Delsarte–Yudin bounds for 77 axes on ℝP¹⁰ with the Riesz repulsion 1/r²

N = 77 undirected axes in ℝ¹¹ act as classical particles. Two at an angle θ have the distance r = sin θ. The energy E sums 1/r² over all 2926 pairs, and E₀ is its minimum.

Bounds are rounded outwards (lower ones down, upper ones up) after allowing for numerical error, which can move even a round value. Gaps come from the printed bounds.

With t = cos²θ, a pair has f(t) = 1/(1 − t). The zonal polynomials of ℝP¹⁰ are P₁ = (11t − 1)/10, P₂ = (65t² − 26t + 1)/40, P₃ = (323t³ − 255t² + 45t − 1)/112, P₄ = (7429t⁴ − 9044t³ + 3230t² − 340t + 5)/1280, … By the addition theorem, each structure factor S_k = 1 + (2/77) Σ_pairs P_k(t) is a sum of squares. For h = Σ c_k P_k,
E = 2964.5 c₀ − 38.5 h(1) + Σ_pairs (f − h) + 38.5 Σ_(k≥1) c_k S_k,
so E₀ ≥ 2964.5 c₀ − 38.5 h(1) if h ≤ f and c₁, c₂, … ≥ 0.

Where should h touch f? The uniform moments are ⟨t^j⟩ = 1/11, 3/143, 1/143, … If S₁ to S_m vanished, a particle's 76 partners would have Σ t^j = 77⟨t^j⟩ − 1 = 6, 8/13, −6/13, … up to j = m. Rule m, the Gauss or Radau quadrature for these sums, puts w partners at each root t of a polynomial. As f's derivatives are nonnegative, its Hermite interpolant there is an h ≤ f. Each has c_k ≥ 0, and proves E₀ ≥ 38.5 Σ w f. The last column is the rule's own 1 + Σ w P_(m+1)(t), which no real configuration can make negative. All entries are calculated from the unrounded t and w.
m | polynomial | t (w) | f(t) | lower bound | S_(m+1)
1 | 38t − 3 | 3/38 (76) | 1.086 | 3176.79 | −0.23
2 | t(39t − 4) | 0 (17.5), 4/39 (58.5) | 1.000, 1.114 | 3183.399 | 1.5
At m = 3, 65t² + 234t − 19 has a root outside (0, 1). Rule 2 has S₄ = 0.85, S₅ = 0.99, S₆ = 1.1, S₇ = 0.95, S₈ = 1.0, and nothing negative up to k = 14, so by duality those degrees add nothing.

For an explicit h of degree 2, round the nodes to 0, 0.1, 0.1 (doubled where h is tangent). Calculated unrounded and shown to 6 decimals, f's divided differences are
order 0: 1, 1.111111, 1.111111
order 1: 1.111111, 1.234568
order 2: 1.234568
h = 1 + 1.111111t + 1.234568t(t − 0.1)
= 1 + 0.987654t + 1.234568t²
= 1.115687 + 1.346801 P₁ + 0.759734 P₂.
Here f − h = t(t − 0.1)² f⁽³⁾(ξ)/6 ≥ 0, h(1) = 3.222222 and E₀ ≥ 3183.39.

The best of 1000 numerical descents has, numerically, 6 kinds of site (36 + 18 + 18 + 2 + 2 + 1), with t from 0 to 0.267. Its verified energy gives 3183.399 ≤ E₀ ≤ 3184.151. Random positions average 3291.8, so the correlation energy (the amount that the upper bound saves) is 107.6. Relative to the correlation energy, the gap is 6.8% at degree 1 and 0.70% at 2.

Of the remaining gap of 0.752, Σ (f − h) supplies 60.3% (all shares are uncertified, and from unrounded values). Here the trial's pairs are assigned to the relaxed optimum's nearest shell in t:
r | partners, relaxed | partners, trial | share of gap
0.947 | 58.5 | 47.71 | 34.7%
1.000 | 17.5 | 28.29 | 25.6%
The S_k supply 39.7%. Forbidding P_k at degree 2 adds the last column to the relative gap. A 0 means zero within the solvers' tolerance.
k | c_k | relaxed S_k | trial S_k | share of gap | loss
1 | 1.35 | 0 | 0.00034 | 2.4% | 239%
2 | 0.764 | 0 | 0.0095 | 37.3% | 6.1%

No slack term can exceed the gap, so a ground state has every r ≥ 0.58 (by interval bounds on the last f − h; the trial's least is 0.856) and S₁ ≤ 0.752/(38.5c₁) ≤ 0.015.